A quadrilateral in the magnetic field B = 1.5

The vertices are (0, 0), (4, 0), (6, 2) and (1, 3). Bound the lowest eigenvalue λ₁ of the continuum (−i∇ − A)², with curl A = B and hard walls.

Bounds, including that on |A|, are rounded outwards (lower ones down, upper ones up). Percentages come from the printed bounds.

The flux is 1.5×12/2π = 2.86 quanta. Take A = B(−0.7y + 1, 0.3x − 0.7).

corner | A/B | squared
(0, 0) | (1, −0.7) | 1.49
(4, 0) | (1, 0.5) | 1.25
(6, 2) | (−0.4, 1.1) | 1.37
(1, 3) | (−1.1, −0.4) | 1.37

So |A| ≤ 1.23B, and by the triangle inequality no √λₙ moves faster than 1.23 per unit of B. If the bound so carried for level n exceeds Ritz value n − 1, Lehmann–Goerisch restores tight lower bounds below n. Each step thus spends at least one level. At B = 0, where Lehmann–Goerisch starts the chain from Liu's bound on a higher level, 1.9384 ≤ λ₁ ≤ 1.9385. Each row carries one bound to the next field, checks it against the Ritz value below it, and encloses λ₁ there.

at the old B | new B | carried bound | Ritz | λ₁
λ₁₈ ≥ 24.55 | 0.06 | (√24.55 − 0.0738)² ≥ 23.82 | λ₁₇ ≤ 23.20 | 1.939 to 1.940
λ₁₇ ≥ 22.98 | 0.2 | (√22.98 − 0.1722)² ≥ 21.35 | λ₁₆ ≤ 21.15 | 1.944 to 1.945
λ₁₆ ≥ 21.03 | 0.21 | (√21.03 − 0.0123)² ≥ 20.91 | λ₁₅ ≤ 20.73 | 1.945 to 1.946
λ₁₅ ≥ 20.53 | 0.25 | (√20.53 − 0.0492)² ≥ 20.08 | λ₁₄ ≤ 19.90 | 1.948 to 1.949
λ₁₄ ≥ 19.70 | 0.36 | (√19.70 − 0.1353)² ≥ 18.51 | λ₁₃ ≤ 18.38 | 1.959 to 1.960
λ₁₃ ≥ 18.19 | 0.52 | (√18.19 − 0.1968)² ≥ 16.55 | λ₁₂ ≤ 16.42 | 1.982 to 1.983
λ₁₂ ≥ 16.33 | 0.61 | (√16.33 − 0.1107)² ≥ 15.44 | λ₁₁ ≤ 15.38 | 1.998 to 1.999
λ₁₁ ≥ 15.26 | 0.64 | (√15.26 − 0.0369)² ≥ 14.97 | λ₁₀ ≤ 14.85 | 2.004 to 2.005
λ₁₀ ≥ 14.79 | 0.82 | (√14.79 − 0.2214)² ≥ 13.13 | λ₉ ≤ 13.02 | 2.046 to 2.047
λ₉ ≥ 12.99 | 0.93 | (√12.99 − 0.1353)² ≥ 12.03 | λ₈ ≤ 11.98 | 2.077 to 2.078
λ₈ ≥ 11.90 | 1.04 | (√11.90 − 0.1353)² ≥ 10.98 | λ₇ ≤ 10.90 | 2.112 to 2.113
λ₇ ≥ 10.86 | 1.27 | (√10.86 − 0.2829)² ≥ 9.075 | λ₆ ≤ 8.977 | 2.195 to 2.196
λ₆ ≥ 8.957 | 1.42 | (√8.957 − 0.1845)² ≥ 7.886 | λ₅ ≤ 7.809 | 2.258 to 2.259
λ₅ ≥ 7.802 | 1.5 | (√7.802 − 0.0984)² ≥ 7.261 | λ₄ ≤ 6.947 | 2.29444 to 2.29447

After 14 steps with 601 quintic functions (3.5 s), 2.29444 ≤ λ₁ ≤ 2.29447, a width of 0.0084% of the magnetic shift, which is about 2.29447 − 1.9384 = 0.35607. Also 3.469 ≤ λ₂ ≤ 3.470 and 5.199 ≤ λ₃ ≤ 5.200. The Landau bound λ₁ ≥ B reaches 65% of λ₁, and the diamagnetic bound, which is the field-free 1.9384, reaches 84%. Uncertified, the field-free state has the position covariance C ≈ [0.608, −0.012; −0.012, 0.232], so its shift B² det C/tr C ≈ 0.377 in the best linear gauge is 1.06 times the true one.